The saturation field of a spin-½ Heisenberg strip with three sites, two triangles and one pendant spin per cell

Each cell n ∈ ℤ has spins aₙ, bₙ and cₙ of length ½ (ħ = 1), and

H = H₀ − h Sᶻ_total, with H₀ = Σₙ [−aₙ·bₙ − aₙ·aₙ₊₁ + 2 (aₙ·bₙ₊₁ + bₙ·aₙ₊₁) − bₙ·cₙ].

Bracket h_sat, the least h at which the polarized state is a ground state.

Bounds and percentage ranges are rounded outwards (lower ends down, upper ends up), but values after ≈ are rounded to the nearest. Excesses come from the printed numbers.

The polarized state has ⟨H₀⟩ = −3 × 1/4 + 2 × 2 × 1/4 = 0.25 per cell. A magnon (one spin lowered by a step) of momentum k costs an eigenvalue of h + T, where the Hermitian matrix T has

T_aa = −0.5 − cos k, T_bb = −1, T_cc = 0.5, T_ab = −0.5 + 2 cos k, T_ac = 0, T_bc = −0.5.

With u = cos k, det(h + T) = h³ − uh² − h² − 4u²h + 2.5uh − 0.75h − 2u² + 1.75u + 0.25. This is h(h² − 2h − 2.25) at k = 0 and (h + 0.5)(h² − 0.5h − 7) at k = π. Over all k, the largest root in h occurs at k = π. Below it a magnon lowers the energy, so h_sat ≥ h₁ = (1 + √113)/4 ≈ 2.90754.

For each spin let ν = ½ − Sᶻ and β = S⁺. Then, summing the quadratic form over sites, H = const + β†(h + T)β + V, with

V = Σₙ [−ν(aₙ)ν(bₙ) − ν(aₙ)ν(aₙ₊₁) + 2 [ν(aₙ)ν(bₙ₊₁) + ν(bₙ)ν(aₙ₊₁)] − ν(bₙ)ν(cₙ)].

Magnons attract through ν(aₙ)ν(bₙ), ν(aₙ)ν(aₙ₊₁) and ν(bₙ)ν(cₙ), so h₁ might not suffice.

N magnons that change H₀ by E prove h_sat ≥ −E/N. On Bloch sums of the magnon pairs a₁b₁, a₁a₂, b₁b₂ and b₁a₃ with momentum 0, H₀ changes by [[−2.5, 2, 2, 0], [2, −2, 0, 1], [2, 0, −2, 1], [0, 1, 1, −1.5]], with lowest level at most −5.3389, so h_sat ≥ 2.6694, not yet above h₁. Each row below limits the span from the first magnon to the last, in sites ordered a₁, b₁, c₁, a₂, …, which cramps the larger N.

N | greatest span | states | momentum | mean span | h_sat ≥ | above h₁?
2 | 48 | 144 | 0 | 5.2 | 2.9656 | yes
3 | 24 | 828 | π | 14.1 | 2.8828 | no
4 | 16 | 1680 | 0 | 11.8 | 2.7071 | no
5 | 12 | 1485 | π | 10.4 | 2.0042 | no
6 | 12 | 2376 | 0 | 10.8 | 1.6903 | no

The two magnons favour a₁b₁ (24%), b₁b₂ (17%) and a₁a₂ (17%), with the rest spread over other configurations.

From above, H is the sum of the translates of

K = −(1/2) (a₁·b₁ + a₂·b₂) − a₁·a₂ + 2 (a₁·b₂ + b₁·a₂) − b₁·c₁ − h[(1/2) (aᶻ₁ + aᶻ₂ + bᶻ₁ + bᶻ₂) + cᶻ₁],

whose polarized state lies below all its states with 1, 2, 3 and 4 magnons beyond h ≈ 3.101, 3.306, 1.674 and 0.621 respectively (no larger number needs more than the highest of these), so h_sat ≤ 3.306. Longer runs of sites, and added terms that cancel between translates, give these upper bounds:

best cluster tried of each length | equal shares | best terms added | excess over 2.9656 | time
a₁…b₂ | 3.306 | 3.292 | 11% | 0.07 s
a₁…c₂ | 3.292 | 3.292 | 11% | 0.07 s
a₁…a₃ | 4.506 | 3.141 | 5.9% | 0.1 s
c₁…a₄ | 4.518 | 3.139 | 5.8% | 0.3 s
b₁…a₄ | 5.875 | 3.080 | 3.9% | 1 s
a₁…a₄ | 3.725 | 3.076 | 3.7% | 7 s

So 2.9656 ≤ h_sat ≤ 3.076, which exceeds h₁ by 1.9 to 5.8%. The lower bound comes from the row with N = 2 and greatest span 48, and the upper from the row a₁…a₄, by separate certificates that are not printed.

With coupling g on aₙ·bₙ + aₙ·aₙ₊₁ + bₙ·cₙ, and 2, 3 and 4 magnons kept within spans of only 32, 16 and 10 sites, which can understate or hide their binding:

g | h₁ | reached at | from 2 to 4 magnons | best upper bound on b₁…a₄
−0.25 | 3.6980 | k = π | 3.6996 (N = 2) | 3.7553
−0.5 | 3.4160 | k = π | 3.4389 (N = 2) | 3.5205
−1.5 | 2.4678 | k = π | 2.5411 (N = 2) | 2.6743
−2 | 2.0912 | k = π | 2.1567 (N = 2) | 2.3028
−3 | 1.5 | k = π | 1.5063 (N = 2) | 1.6512